A quantum Hall bilayer at total filling 4/5 of the n = 3 Landau level, with bare Coulomb repulsion

Spin-polarized electrons, half in each of two infinite planes, are confined to the n = 3 Landau level, at total filling ν = 4/5, with no tunnelling. Lengths are in magnetic lengths ℓ, and energies in e²/ℓ. The pair potential is v(r) = 1/r, with transform v̂(k) = 2π/k. The level's form factor is F = 1 − (3/2)x + (3/8)x² − (1/48)x³, with x = k². Between the layers it is v_o = v(√(r² + d²)), for separations d = 0.5, 1.5 and 3. We bound ε, the least interaction energy per particle less the uniform mean field, in this projected model.

Bounds are rounded outwards: lower ones and their terms down, and upper ones (the trial states' energies) up. Gaps and percentages come from the printed numbers.

A particle has on average aₘ ≥ 0 partners of relative angular momentum m in its own layer, and bₘ ≥ 0 in the other. The guiding centres Rⱼ have three nonnegative structure factors s = ⟨|Σⱼσⱼ exp(ik·Rⱼ)|²⟩/N, averaged over angles. In s₊, σ = 1 and the mean density's peak is removed; in s₋, σ = ±1 by layer; and in sₓ, σ flips the layer. With [f] = ∫s f exp(−x/2) dx, x = k² and Laguerre's Lₘ(x),

aₘ = 4/5 − 2(−1)ᵐ + ([Lₘ]₊ + [Lₘ]₋)/2, bₘ = 4/5 + ([Lₘ]₊ − [Lₘ]₋)/2, [Lₘ]ₓ = (−1)ᵐ(2 − bₘ).

The last relation holds because swapping a pair's labels is, by the statistics, swapping its positions. Likewise aₘ = 0 for even m. With U_± = F²(v̂ ± v̂_o)/(8π), ε = ε₀ + ([U₊]₊ + [U₋]₋)/2, where ε₀ = −½∫(U₊ + U₋) exp(−x/2) dx = −0.35984, rounded down. Since s ≥ 0, any W ≤ U has [W] ≤ [U], and any Y ≥ 0 has [Y] ≥ 0. A certificate is a W whose moment the constraints bound from below. Interval arithmetic proves each inequality for all x > 0.

d = 0.5.
W₊ = 0.0213L₀ + 0.0135L₂ − 0.00005L₃ + 0.01115L₄ + 0.002L₅ + 0.01975L₆ + 0.002L₇ = 0.06965 − 0.21395x + 0.4385x²/2 − 0.52955x³/6 + 0.3874x⁴/24 − 0.1625x⁵/120 + 0.03375x⁶/720 − 0.002x⁷/5040 ≤ U₊
W₋ = 0.0192L₀ + 0.0117L₂ + 0.00005L₃ + 0.00995L₄ + 0.0021L₅ + 0.01745L₆ + 0.0021L₇ = 0.06255 − 0.19325x + 0.3984x²/2 − 0.48335x³/6 + 0.3557x⁴/24 − 0.1509x⁵/120 + 0.03215x⁶/720 − 0.0021x⁷/5040 ≤ U₋
Y = 0.0004L₀ + 0.0001L₂ − 0.0001L₃ − 0.0001L₅ − 0.0001L₇ = 0.0002 + 0.0013x − 0.0033x²/2 + 0.0046x³/6 − 0.004x⁴/24 + 0.0022x⁵/120 − 0.0007x⁶/720 + 0.0001x⁷/5040 ≥ 0

x | 0.5 | 0.8 | 0.9 | 2.5 | 4.7 | 5.2 | 6.9 | 11.2
U₊ | 0.0700 | 0.0004 | 0.0016 | 0.1231 | 0.0008 | 0.0244 | 0.3327 | 0.3445
W₊ | 0.0074 | −0.0002 | 0.0002 | 0.0355 | 0.0001 | 0.0153 | 0.2103 | 0.2717
U₋ | 0.0123 | 0.0001 | 0.0004 | 0.0463 | 0.0004 | 0.0126 | 0.1917 | 0.2357
W₋ | 0.0065 | −0.0001 | 0.0003 | 0.0325 | −0.0009 | 0.0122 | 0.1843 | 0.2268
Y | 0.0005 | 0.0005 | 0.0005 | 0.0002 | 0.0007 | 0.0008 | 0.0013 | 0.0130

So [W₊]₊ + [W₋]₋ − [Y]ₓ = 0.23 − 0.1393ν + 0.0025b₀ + 0.0019b₂ + 0.0012b₄ + 0.0041a₅ + 0.0023b₆ + 0.0041a₇, and ε ≥ −0.35984 + 0.05928 = −0.30056.

d = 1.5.
W₊ = 0.0228L₀ + 0.01445L₂ + 0.0112L₄ + 0.003L₅ + 0.02025L₆ + 0.0029L₇ = 0.0746 − 0.2305x + 0.4763x²/2 − 0.5813x³/6 + 0.43145x⁴/24 − 0.1854x⁵/120 + 0.04055x⁶/720 − 0.0029x⁷/5040 ≤ U₊
W₋ = 0.0228L₀ + 0.01435L₂ + 0.0112L₄ + 0.003L₅ + 0.02025L₆ + 0.0029L₇ = 0.0745 − 0.2303x + 0.4762x²/2 − 0.5813x³/6 + 0.43145x⁴/24 − 0.1854x⁵/120 + 0.04055x⁶/720 − 0.0029x⁷/5040 ≤ U₋
Y = 0.0001L₀ ≥ 0

x | 0.5 | 0.8 | 2 | 4.9 | 7.2 | 11.4 | 11.6 | 15
U₊ | 0.05539 | 0.00030 | 0.08799 | 0.00481 | 0.3295 | 0.2333 | 0.1754 | 3.581
W₊ | 0.00785 | −0.00012 | 0.03286 | 0.00460 | 0.2850 | 0.2308 | 0.1733 | 3.277
U₋ | 0.02690 | 0.00018 | 0.06915 | 0.00447 | 0.3179 | 0.2304 | 0.1733 | 3.560
W₋ | 0.00784 | −0.00009 | 0.03296 | 0.00428 | 0.2837 | 0.2265 | 0.1688 | 3.268
Y | 0.00010 | 0.00010 | 0.00010 | 0.00010 | 0.00010 | 0.00010 | 0.00010 | 0.00010

So [W₊]₊ + [W₋]₋ − [Y]ₓ = 0.2508 − 0.1492ν + 0.0001b₀ + 0.0001b₂ + 0.006a₅ + 0.0058a₇, and ε ≥ −0.35984 + 0.06572 = −0.29412.

d = 3.
W₊ = 0.02265L₀ − 0.00005L₁ + 0.0143L₂ − 0.00005L₃ + 0.0111L₄ + 0.003L₅ + 0.02025L₆ + 0.0029L₇ = 0.0741 − 0.2296x + 0.4754x²/2 − 0.58085x³/6 + 0.43135x⁴/24 − 0.1854x⁵/120 + 0.04055x⁶/720 − 0.0029x⁷/5040 ≤ U₊
W₋ = 0.02285L₀ + 0.00005L₁ + 0.0144L₂ + 0.00005L₃ + 0.0112L₄ + 0.0031L₅ + 0.02035L₆ + 0.003L₇ = 0.075 − 0.2324x + 0.481x²/2 − 0.58785x³/6 + 0.43695x⁴/24 − 0.1882x⁵/120 + 0.04135x⁶/720 − 0.003x⁷/5040 ≤ U₋
Y = 0.0002L₀ − 0.0001L₁ + 0.0001L₂ − 0.0001L₃ + 0.0001L₄ − 0.0001L₅ + 0.0001L₆ − 0.0001L₇ = 0.0001 + 0.0004x − 0.0012x²/2 + 0.0022x³/6 − 0.0024x⁴/24 + 0.0016x⁵/120 − 0.0006x⁶/720 + 0.0001x⁷/5040 ≥ 0

x | 0.5 | 0.8 | 1.8 | 4.9 | 6.2 | 11.4 | 11.5 | 15
U₊ | 0.04608 | 0.00026 | 0.06977 | 0.00465 | 0.1328 | 0.2318 | 0.2029 | 3.571
W₊ | 0.00770 | −0.00015 | 0.02774 | 0.00413 | 0.1151 | 0.2229 | 0.1935 | 3.231
U₋ | 0.03621 | 0.00022 | 0.06732 | 0.00464 | 0.1327 | 0.2318 | 0.2029 | 3.571
W₋ | 0.00777 | −0.00020 | 0.02791 | 0.00391 | 0.1154 | 0.2179 | 0.1883 | 3.242
Y | 0.00019 | 0.00019 | 0.00019 | 0.00062 | 0.00094 | 0.01551 | 0.01604 | 0.06898

So [W₊]₊ + [W₋]₋ − [Y]ₓ = 0.2484 − 0.1482ν + 0.0061a₅ + 0.0059a₇, and ε ≥ −0.35984 + 0.06492 = −0.29492.

Upper bounds come from Hartree–Fock states. In a coherent one every electron is in the layers' even superposition, and in a staggered one each layer has its own shifted copy of the pattern.

State | d = 0.5 | d = 1.5 | d = 3
coherent uniform occupation | −0.2355 | −0.2070 | −0.1893
coherent stripes | −0.2695 (period 7.1) | −0.2379 (period 7.1) | −0.2170 (period 7.1)
coherent triangular Wigner crystal | −0.2694 (of holes) | −0.2383 (of holes) | −0.2174 (of holes)
coherent triangular crystal of 2-particle bubbles | −0.2739 (of holes) | −0.2415 (of holes) | −0.2202 (of holes)
coherent triangular crystal of 3-particle bubbles | −0.2677 (of holes) | −0.2366 (of holes) | −0.2163 (of holes)
coherent triangular crystal of 4-particle bubbles | −0.2570 (of holes) | −0.2278 (of holes) | −0.2092 (of holes)
staggered stripes | −0.2631 (period 7.9) | −0.2625 (period 7.3) | −0.2624 (period 7.2)
staggered triangular Wigner crystal | −0.2461 | −0.2429 | −0.2422
staggered square Wigner crystal | −0.2500 | −0.2428 | −0.2413
staggered square crystal of 2-particle bubbles | −0.2555 | −0.2518 | −0.2503

Optimized lower bounds follow, first from the pair constraints up to a given m, and last with one group of them left out.

Constraints | d = 0.5 | d = 1.5 | d = 3 | Time
s ≥ 0 alone | −0.3599 | −0.3599 | −0.3599 | –
m ≤ 1 | −0.3599 | −0.3599 | −0.3599 | 0.1 s
m ≤ 3 | −0.3599 | −0.3599 | −0.3599 | 0.2 s
m ≤ 5 | −0.3599 | −0.3599 | −0.3599 | 0.1 s
m ≤ 7 | −0.2992 | −0.2937 | −0.2936 | 0.3 s
m ≤ 11 | −0.2987 | −0.2930 | −0.2928 | 0.4 s
m ≤ 15 | −0.2986 | −0.2930 | −0.2928 | 0.8 s
m ≤ 19 | −0.2986 | −0.2930 | −0.2928 | 0.8 s
m ≤ 19 without the statistics' zeros | −0.2987 | −0.2930 | −0.2928 | –
m ≤ 18 without aₘ ≥ 0 | −0.3005 | −0.2972 | −0.2971 | –
m ≤ 19 without bₘ ≥ 0 | −0.3005 | −0.2930 | −0.2928 | –
m ≤ 19 without sₓ ≥ 0 | −0.2986 | −0.2930 | −0.2928 | –

With gaps relative to the best trial energy:
At d = 0.5, −0.2986 ≤ ε ≤ −0.2739 (9.0%).
At d = 1.5, −0.2930 ≤ ε ≤ −0.2625 (12%).
At d = 3, −0.2928 ≤ ε ≤ −0.2624 (12%).

The first amplitudes at the relaxations' optima are uncertified, and 0 means under 0.0005.

m | 0 | 1 | 2 | 3 | 4 | 5 | 6 | 7
pseudopotential Vₘ in a layer | 0.447 | 0.325 | 0.333 | 0.288 | 0.297 | 0.264 | 0.281 | 0.226
d = 0.5, Vₘ across | 0.382 | 0.314 | 0.297 | 0.276 | 0.264 | 0.249 | 0.237 | 0.216
d = 0.5, aₘ | 0 | 1.96 | 0 | 1.02 | 0 | 0 | 0 | 0
d = 0.5, bₘ | 0 | 1.23 | 0 | 2.24 | 0 | 2.68 | 0 | 1.79
d = 1.5, Vₘ across | 0.296 | 0.268 | 0.251 | 0.237 | 0.224 | 0.212 | 0.201 | 0.190
d = 1.5, aₘ | 0 | 2.04 | 0 | 0.82 | 0 | 0 | 0 | 0
d = 1.5, bₘ | 0 | 1.47 | 0.13 | 1.12 | 0.84 | 2.95 | 0 | 1.22
d = 3, Vₘ across | 0.220 | 0.208 | 0.198 | 0.189 | 0.181 | 0.173 | 0.166 | 0.160
d = 3, aₘ | 0 | 2.04 | 0 | 0.84 | 0 | 0 | 0 | 0
d = 3, bₘ | 0 | 1.45 | 0.19 | 0.99 | 0.94 | 2.88 | 0 | 1.55